Choosing moments to bound the energy of [3]dendralene in the Hubbard model

The molecule is C₆H₈, with the SMILES C=CC(=C)C=C. Its six carbons, numbered in that order, have one π orbital each, and the five bonds are 1–2–3–4, 5–6 and 3–5. The Hamiltonian is H = −Σ tᵢⱼhᵢⱼ + U Σ nᵢ↑nᵢ↓, where hᵢⱼ = Σσ (c†ᵢσ cⱼσ + h.c.) hops along a bond. The hopping tᵢⱼ is 0.9 on 2–3 and 3–5, and 1.1 on the other bonds, with U = 6.

E₀ is the lowest energy of this finite lattice model with six π electrons. Which of nine families of constraints raise a lower bound on it most cheaply?

Bounds are rounded outwards (lower ones down, upper ones up), and in the table of candidates, shares between 1.5% and 2% are rounded down. Unless stated otherwise, gaps and percentages come from the printed numbers.

The Hückel levels are ±1.907, ±1.100 and ±0.634, so six free electrons close a shell below a gap of 1.268, at a total of −7.28. With the interaction, the best determinant found, which breaks spin symmetry with |n↑ − n↓| up to 0.93, gives E₀ ≤ −1.70751, and a Lanczos vector of spin 0 over 400 determinants gives E₀ ≤ −2.48491. Their difference, 0.77740, serves as the correlation energy.

A ground state makes the matrix ⟨A†B⟩ positive semidefinite for A, B in any list of operators, and has ⟨A†(Σnᵢ − 6)⟩ = 0, so the least ⟨H⟩ under these conditions is a lower bound. The first list has 1, cᵢσ, nᵢ, nᵢ↑nᵢ↓, cᵢ↑cᵢ↓, the spins Sᵢ and their adjoints. Averaging over spin rotations, particle–hole conjugation and the symmetry (1↔6, 2↔5) leaves 45 unknown moments, and the bound is −7.28331, which up to rounding is no better than dropping the interaction. No state has the optimal moments found. They make atom 3 empty, single and double with probabilities p₀ = 0.000, p₁ = 1.000 and p₂ = 0.000, for which Cauchy–Schwarz limits √(⟨h₂₃⟩² + ⟨h₃₄⟩² + ⟨h₃₅⟩²) to √(8p₁)(√p₀ + √p₂) = 0.00, yet they have √(0.708² + 1.731² + 0.708²) = 2.00.

At atom 3 the equations of motion are
  [c₃↑, H] = −0.9c₂↑ − 1.1c₄↑ − 0.9c₅↑ + 6n₃↓c₃↑,
  [n₃↓c₃↑, H] = 6n₃↓c₃↑ − 0.9(n₃↓c₂↑ − S⁻₃c₂↓ + c†₂↓c₃↑c₃↓) − 1.1(n₃↓c₄↑ − S⁻₃c₄↓ + c†₄↓c₃↑c₃↓) − 0.9(n₃↓c₅↑ − S⁻₃c₅↓ + c†₅↓c₃↑c₃↓).
They suggest some of these nine candidates, each taken together with adjoints, spin-rotated images and i ↔ j:
- Hubbard operators: nᵢ↓cᵢ↑ on the 6 atoms
- bond hops: c†ᵢσ cⱼσ′ on the 5 bonds
- spin-dressed electrons: Sᶻᵢcⱼ↑ + S⁻ᵢcⱼ↓ on the 5 bonds
- pair-dressed holes: c†ⱼ↓cᵢ↑cᵢ↓ on the 5 bonds
- spin twists: Sᵢ×Sⱼ on the 5 bonds
- distant spin dressings: Sᶻᵢcₖ↑ + S⁻ᵢcₖ↓ on the 5 pairs i, k two bonds apart
- two-site density matrices: ρ ⪰ 0 on the 5 bonds
- three-site density matrices: ρ ⪰ 0 on the 5 connected triples
- stationarity conditions: ⟨[H, A†B]⟩ = 0, true of any eigenstate, for A and B of the form cᵢ↑ or nᵢ↓cᵢ↑

Each round tries every candidate left. The table gives the share of the remaining gap that it closes, and in brackets the moments that it adds. Of those that close at least 2% and a third of the round's largest share, the best per added moment is kept. A row ends when its family is kept. We stop after six rounds. Figures for sets whose bounds aren't printed use unrounded values.

candidate | round 1 | round 2 | round 3 | round 4 | round 5 | round 6
Hubbard operators | 93% (11) | 80% (8)
bond hops | 94% (31) | 84% (31) | 32% (31) | 46% (28) | 38% (33) | 2% (28)
spin-dressed electrons | 0% (21) | 48% (18) | 69% (28)
pair-dressed holes | 74% (16) | 30% (16) | 14% (26) | 12% (41) | 33% (41) | 13% (48)
spin twists | 0% (6) | 35% (6) | 0% (6) | 62% (6)
distant spin dressings | 0% (21) | 23% (21) | 30% (31) | 86% (46) | 64% (46)
two-site density matrices | 63% (3)
three-site density matrices | 99% (98) | 98% (95) | 89% (90) | 89% (77) | 77% (74) | 65% (69)
stationarity conditions | 0% (14) | 0% (14) | 1% (9) | 1.6% (9) | 5% (9) | 8% (9)

round | added | moments | largest block | seconds for the kept set | E₀ ≥ | gap/correlation energy
1 | two-site density matrices | 48 | 5 | 0.1 | −4.23763 | 225%
2 | Hubbard operators | 56 | 8 | 0.1 | −2.83035 | 44%
3 | spin-dressed electrons | 84 | 14 | 0.1 | −2.59225 | 14%
4 | spin twists | 90 | 14 | 0.1 | −2.52586 | 5.3%
5 | distant spin dressings | 136 | 19 | 0.2 | −2.49976 | 1.9%
6 | three-site density matrices | 205 | 19 | 0.4 | −2.49018 | 0.68%

The spin-dressed electrons work together with the two-site density matrices: they raise the bound by under 0.001 in round 1, but by 0.844 in round 2. Once the Hubbard operators are in, the gain from three-site density matrices falls from 1.711 to 0.307. Leaving one family out of the final set multiplies its gap by 1.00 (two-site density matrices), 1.91 (Hubbard operators), 3.7 (spin-dressed electrons), 1.02 (spin twists), 1.81 (distant spin dressings) and 2.8 (three-site density matrices).

Here are some uncertified moments of the optima found, beside the symmetry-averaged trial state's. Some spin correlations are left out.

moment | round 1 | round 2 | round 6 | trial state
⟨n₁↑n₁↓⟩ | 0.047 | 0.044 | 0.049 | 0.049
⟨n₂↑n₂↓⟩ | 0.047 | 0.062 | 0.060 | 0.060
⟨n₃↑n₃↓⟩ | 0.046 | 0.077 | 0.070 | 0.070
⟨n₄↑n₄↓⟩ | 0.046 | 0.039 | 0.048 | 0.049
⟨h₁₂⟩ | 1.166 | 1.100 | 1.146 | 1.148
⟨h₂₃⟩ | 1.154 | 0.697 | 0.426 | 0.415
⟨h₃₄⟩ | 1.155 | 1.018 | 1.110 | 1.113
⟨S₁·S₂⟩ | – | – | −0.634 | −0.636
⟨S₂·S₃⟩ | – | – | −0.121 | −0.116
⟨S₃·S₄⟩ | – | – | −0.595 | −0.597

The mean occupations per one-electron orbital, each rounded on its own, are:

level | round 1 | round 2 | round 6 | trial state
−1.907 | 1.893 | 1.786 | 1.675 | 1.674
−1.100 | 1.784 | 1.591 | 1.597 | 1.591
−0.634 | 1.616 | 1.389 | 1.491 | 1.495
0.634 | 0.384 | 0.610 | 0.509 | 0.505
1.100 | 0.215 | 0.409 | 0.403 | 0.409
1.907 | 0.107 | 0.214 | 0.325 | 0.326

With the multipliers checked in interval arithmetic, the families kept give −2.49018 ≤ E₀ ≤ −2.48491. For other values of U, here is the bracket with the first list and Hubbard operators, and the share of it that one more family closes.

U | 1 | 2 | 4 | 8 | 16
E₀ ≤ | −5.925 | −4.842 | −3.357 | −1.947 | −1.020
E₀ ≥ | −5.968 | −4.976 | −3.649 | −2.289 | −1.260
bond hops | 2% | 14% | 22% | 16% | 9%
spin-dressed electrons | 73% | 70% | 68% | 70% | 73%
pair-dressed holes | 22% | 18% | 12% | 7% | 3%
spin twists | 0% | 0% | 0% | 0% | 0%
distant spin dressings | 41% | 40% | 36% | 25% | 12%
two-site density matrices | 0% | 0% | 0% | 0% | 0%
three-site density matrices | 39% | 63% | 82% | 91% | 94%
stationarity conditions | 0% | 0% | 0% | 0% | 0%